Weighted cluster bounds for the Hubbard model with exchange on the kagome lattice at n = 1

Spin-½ electrons move on an infinite two-dimensional lattice with sites A, B and C in each cell. Each cell's bonds, with the far end's cell offset in brackets, are A–B, A–C, B–C, B–A(1,0), C–A(0,1), B–C(1,−1). Each site has four bonds.

  H = Σ_bonds [−t T_ij + J S_i·S_j] + Σ_sites U d_i,

with T_ij = Σ_σ (c†_iσ c_jσ + h.c.), n_i = n_i↑ + n_i↓, d_i = n_i↑ n_i↓ and S_i the spin at i. Here t = 1, J = 0.4 and U = 4. There is n = 1 electron per site, and e is the ground-state energy per site. How well do clusters of 2 to 9 sites bound e from below?

Bounds are rounded outwards (lower ones down, upper ones up), and levels are rounded down unless marked “about”. Unless stated otherwise, gaps and percentages come from the printed numbers.

Single bonds. Sharing each site's terms equally among its bonds writes H as a sum of two-site operators h.
  6 per cell: h = −T_12 + 0.4 S_1·S_2 + (d_1 + d_2). Its covalent and even ionic singlets form [[−0.3, −2], [−2, 1]]. With N = 0 to 4 electrons the lowest levels are 0, −1, 0.35 − 0.05√1769 ≥ −1.7530, 0 and 2.
A bond holds N = 2 on average, and that level lies on the levels' lower convex hull, so e ≥ 2 × [−1.753] = −3.5060.

Upper bounds come from trial states. Uncorrelated sites, filled at random so as to minimize just the on-site terms, have energy 0. A Hartree–Fock state in a tripled cell (local spins up to 0.27, hardly any net spin) gives e ≤ −0.7887. Separate strips holding 8/9 of the bonds, in matrix-product states of bond dimension 120, give e ≤ −0.8887. A gap is the distance from a lower bound to −0.8887, relative to the energy 0.8887 gained over the uncorrelated sites.

Anderson's clusters. Averaging a ground state over the lattice's symmetries keeps its energy and gives equivalent terms equal means. All sites are equivalent. So if a cluster operator h has the same total coefficient, for each type of term, as one cell of H − μ Σ n_i, then 3e − 3μ = ⟨h⟩, which is at least the lowest level λ of h over all sectors of particle number and Sᶻ. Each bound has its own best μ, and a cluster's means refer to a mixture of the lowest states of h with the right density. The table gives the lower bound on e when each total is shared equally, and when the shares are optimized. Sites are named by position, so B10 is site B of cell (1,0).
row | sites | shape | bonds | largest sector | equal weights | optimized | gap | seconds
(a) | A00 B00 C00 | triangle | 3 | 9 | −1.3924 | −1.3924 | 57% | <0.1
(b) | A00 B00 C00 A01 | triangle, one dangling site | 4 | 36 | −1.7730 | −1.3459 | 51% | 0.1
(c) | A01 B01 C01 C10 A11 | two triangles | 6 | 100 | −1.3422 | −1.2863 | 45% | 0.1
(d) | A01 B01 C01 A02 C10 A11 | two triangles, one dangling site | 7 | 400 | −1.5481 | −1.2779 | 44% | 0.9
(e) | A01 B01 C01 A10 B10 C10 A11 | three triangles | 9 | 1225 | −1.3185 | −1.2341 | 39% | 1
(f) | A01 B01 C01 A02 B02 C10 A11 C11 | two triangles, 6-ring | 10 | 4900 | −1.4887 | −1.2731 | 43% | 11
(g) | A01 B01 C01 A02 C10 A11 B11 C11 | three triangles, one dangling site | 10 | 4900 | −1.4632 | −1.2330 | 39% | 16
(h) | A01 B01 C01 A10 B10 C10 A11 B11 C11 | four triangles | 12 | 15876 | −1.2881 | −1.1550 | 30% | 39
With equal weights (b), (d), (f) and (g) each lose to some smaller cluster. Optimized, (c) with 5 sites beats every equal-weight row.

Number the sites as listed, from 1. Row (b) has bonds 12 13 23 34. Its optimized weights, at μ = 3.73, round to
  h = −1.71 T_12 − 3.9(T_13 + T_23)/2 − 0.39 T_34 + 1.16 S_1·S_2 + 1.69(S_1·S_3 + S_2·S_3)/2 − 0.45 S_3·S_4 + 6.47(d_1 + d_2)/2 + 5.48 d_3 + 0.05 d_4 − 6.72(n_1 + n_2)/2 − 4.45 n_3 − 0.02 n_4.
With 0, 1, 2, … electrons the lowest levels are about 0.00, −7.54, −14.49, −15.225, −15.229, −15.229, −14.66, −13.13, −10.38. The proved minimum gives e ≥ [−15.2293 + 3.73 × 3]/3 ≥ −1.3465. A separate certificate, not shown, has less rounded coefficients, and its own minimum over all particle numbers gives −1.3459.

Row (c) has bonds 12 13 23 24 25 45. Its optimized weights, at μ = 3.6, round to
  h = −4.7(T_12 + T_23 + T_24 + T_25)/4 − 1.3(T_13 + T_45)/2 + 0.44(S_1·S_2 + S_2·S_3 + S_2·S_4 + S_2·S_5)/4 + 1.96(S_1·S_3 + S_4·S_5)/2 + 4.85(d_1 + d_3 + d_4 + d_5)/4 + 7.15 d_2 − 5.66(n_1 + n_3 + n_4 + n_5)/4 − 5.14 n_2.
The levels are about 0.00, −6.41, −10.50, −12.56, −14.650, −14.659, −14.657, −14.32, −14.08, −12.93, −9.60. The proved minimum gives e ≥ [−14.6589 + 3.6 × 3]/3 = −1.2863.

Row (d) has bonds 12 13 23 25 26 34 56. Its optimized weights, at μ = 3.55, round to
  h = −1.13 T_12 − 0.76 T_13 − 1.2 T_23 − 2.18(T_25 + T_26)/2 − 0.11 T_34 − 0.62 T_56 + 0.17 S_1·S_2 + 0.58 S_1·S_3 + 0.15 S_2·S_3 + 0.73(S_2·S_5 + S_2·S_6)/2 − 0.1 S_3·S_4 + 0.87 S_5·S_6 + 1.51 d_1 + 6.13 d_2 + 2 d_3 + 2.36(d_5 + d_6)/2 − 1.52 n_1 − 4.6 n_2 − 1.77 n_3 + 0.02 n_4 − 2.78(n_5 + n_6)/2.
The levels are about 0.00, −5.97, −10.18, −12.32, −14.37, −14.490, −14.484, −14.481, −14.38, −14.13, −13.50, −12.23, −9.30. The proved minimum gives e ≥ [−14.4903 + 3.55 × 3]/3 = −1.2801. A separate certificate with less rounded coefficients gives −1.2779.

Row (e) has bonds 12 13 23 26 27 45 46 56 67. In its certificate, at μ = 3.05, h is the sum over rows of the coefficient times the average of the operators.
operators | equal share | mean at equal shares (uncertified) | optimized coefficient, rounded
T_ij, total −6:
  T_12, T_23, T_46, T_56 | 4/9 | 0.86 | −2.97
  T_13, T_45 | 2/9 | 0.96 | −0.58
  T_26 | 1/9 | 0.69 | −1.21
  T_27, T_67 | 2/9 | 1.08 | −1.24
d_i, total 12:
  d_1, d_3, d_4, d_5 | 4/7 | 0.16 | 2.21
  d_2, d_6 | 2/7 | 0.13 | 8.15
  d_7 | 1/7 | 0.17 | 1.64
S_i·S_j, total 2.4:
  S_1·S_2, S_2·S_3, S_4·S_6, S_5·S_6 | 4/9 | −0.13 | 2.04
  S_1·S_3, S_4·S_5 | 2/9 | −0.16 | 1.24
  S_2·S_6 | 1/9 | −0.05 | −0.11
  S_2·S_7, S_6·S_7 | 2/9 | −0.20 | −0.77
n_i, total −9.15:
  n_1, n_3, n_4, n_5 | 4/7 | 1.04 | −2.79
  n_2, n_6 | 2/7 | 0.90 | −5.35
  n_7 | 1/7 | 1.03 | −1.01
The levels are about 0.00, −4.43, −7.87, −9.62, −11.37, −12.32, −12.853, −12.856, −12.849, −12.857, −12.78, −12.23, −11.17, −9.24, −6.30. The proved minimum gives e ≥ [−12.8568 + 3.05 × 3]/3 = −1.2356. A separate certificate with less rounded coefficients gives −1.2341. Equal weights let ⟨T_27⟩ exceed ⟨T_26⟩ by 0.39, and the optimum brings both to about 0.88.

Reweighting (e) gains 0.0844, or 20% of its gap at equal weights. By the unrounded bounds of separate runs, reweighting only T_ij gives 33% of that gain, only S_i·S_j gives 28%, only n_i gives 21% and only d_i gives 3%. Reweighting all but T_ij gives 59%, all but S_i·S_j gives 92%, all but n_i gives 50% and all but d_i gives 53%.

The gap 0.3454 of (e) splits among the terms of H by the difference of their uncertified means:
term | coefficient per site | mean in the bound | in the best trial state | part of the gap
T_ij | −2 | 0.8789 | 0.6625 | 0.4328
d_i | 4 | 0.1587 | 0.1349 | −0.0952
S_i·S_j | 0.8 | −0.1387 | −0.1291 | 0.0077
These approximate parts add up to 0.3453.

Result: −1.1550 ≤ e ≤ −0.8887, a gap of 30%. The lower bound comes from row (h), by a separate certificate that is not shown. The best mean-field energy found, −0.7887, is too high by 0.1000 to 0.3663.